Bounds on the magnetization curve of the spin-1/2 Heisenberg antiferromagnet on the hyperoctagon lattice

Spins 1/2 sit on the infinite hyperoctagon lattice (the cubic three-coordinated net (10,3)-a). Its 3D cell has four sites (A1 to A4), and A3(0,1,0) is A3 shifted by (0,1,0) cells. Each cell's six bonds are equivalent, with J = 1: A1–A2, A1–A3(0,1,0), A1–A4(0,0,−1), A2–A3, A2–A4, A3–A4(1,0,0).
H = Σ J Sᵢ·Sⱼ − h Σ Sᶻᵢ counts each bond once, with ħ = 1. Bound the ground-state energy per site e at every h ≥ 0, and the field h* at which all spins become polarized.

Decimal bounds and ranges are rounded outwards (lower ends down, upper ends up). Gaps come from the rounded bounds.

Let c be the mean of ⟨S·S⟩ over the bonds, and m that of ⟨Sᶻ⟩. Then e = (3/2)c − hm. A piece with total spin T has Tᶻ ≤ T, so any rising line under its levels, plotted against T, is an operator inequality in Tᶻ. Averaged over the piece's symmetry copies, it holds for these means in any state. S₁, S₂, … are a piece's spins as listed, and a sum of spins shares its letter with its quantum number.

The bond A1–A2 has levels −3/4, 1/4 at T = 0, 1, so c ≥ max[−3/4, 2m − 3/4].
(a) On the three-arm star {A1, A2, A3(0,1,0), A4(0,0,−1)}, K = S₂+S₃+S₄ and T = S₁+K give S₁·K = (1/2)T(T+1) − (1/2)K(K+1) − 3/8. Its lowest level for each T is −3/4, −5/4, 3/4 at T = 0, 1, 2, and Tᶻ averages to 4m. So
  3c ≥ max[−5/4, 8m − 13/4].

Minimizing e under these, with c ≤ 1/4 and |m| ≤ 1/2, gives a broken line:
h | optimal c | optimal m | e ≥
0 to 3 | −5/12 | 1/6 | −5/8 − (1/6)h
above 3 | 1/4 | 1/2 | 3/8 − (1/2)h
As e is concave in h, and its slope is at least −1/2, only the corners need proof, each by a positive combination of the inequalities:
  h = 0: e = (3/2)c ≥ −5/8
  h = 3: e = (3/2)(c − 2m) ≥ −9/8

Trial states give upper bounds. In the cone state the spins have azimuth 0° at A1, 180° at A2, 0° at A3, 0° at A4, advancing by 180°, 180° and 180° per cell along the axes, and one polar angle θ. So e ≤ −(3/8) sin²θ + (3/8) cos²θ − (1/2)h cos θ, which is least at cos θ = (1/3)h, up to 1.
State 1 has all spins up: c = 1/4 and m = 1/2, so e ≤ 3/8 − (1/2)h.

The pieces are added one at a time below. Gaps are relative to 0.375, the size of the trial energy at h = 0. The last column is what the inequalities allow once e is at most the trial energy, before that is rounded.
h | e ≥ from bonds | with (a) | e ≤ | gap | m over its saturated value
0 | −1.125 | −0.625 | −0.375 (cone) | 67% | ≤ 0.50
0.5 | −1.125 | −0.709 | −0.395 (cone) | 84% | ≤ 0.59
1 | −1.125 | −0.792 | −0.458 (cone) | 89% | ≤ 0.67
1.5 | −1.125 | −0.875 | −0.562 (cone) | 83% | ≤ 0.75
2 | −1.125 | −0.959 | −0.708 (cone) | 67% | 0.08 to 0.84
2.5 | −1.125 | −1.042 | −0.895 (cone) | 39% | 0.21 to 0.92

Above h = 3 the lower bound equals the polarized state's energy, so h* ≤ 3. The cone is lower than that state up to h = 3. So h* = 3 exactly.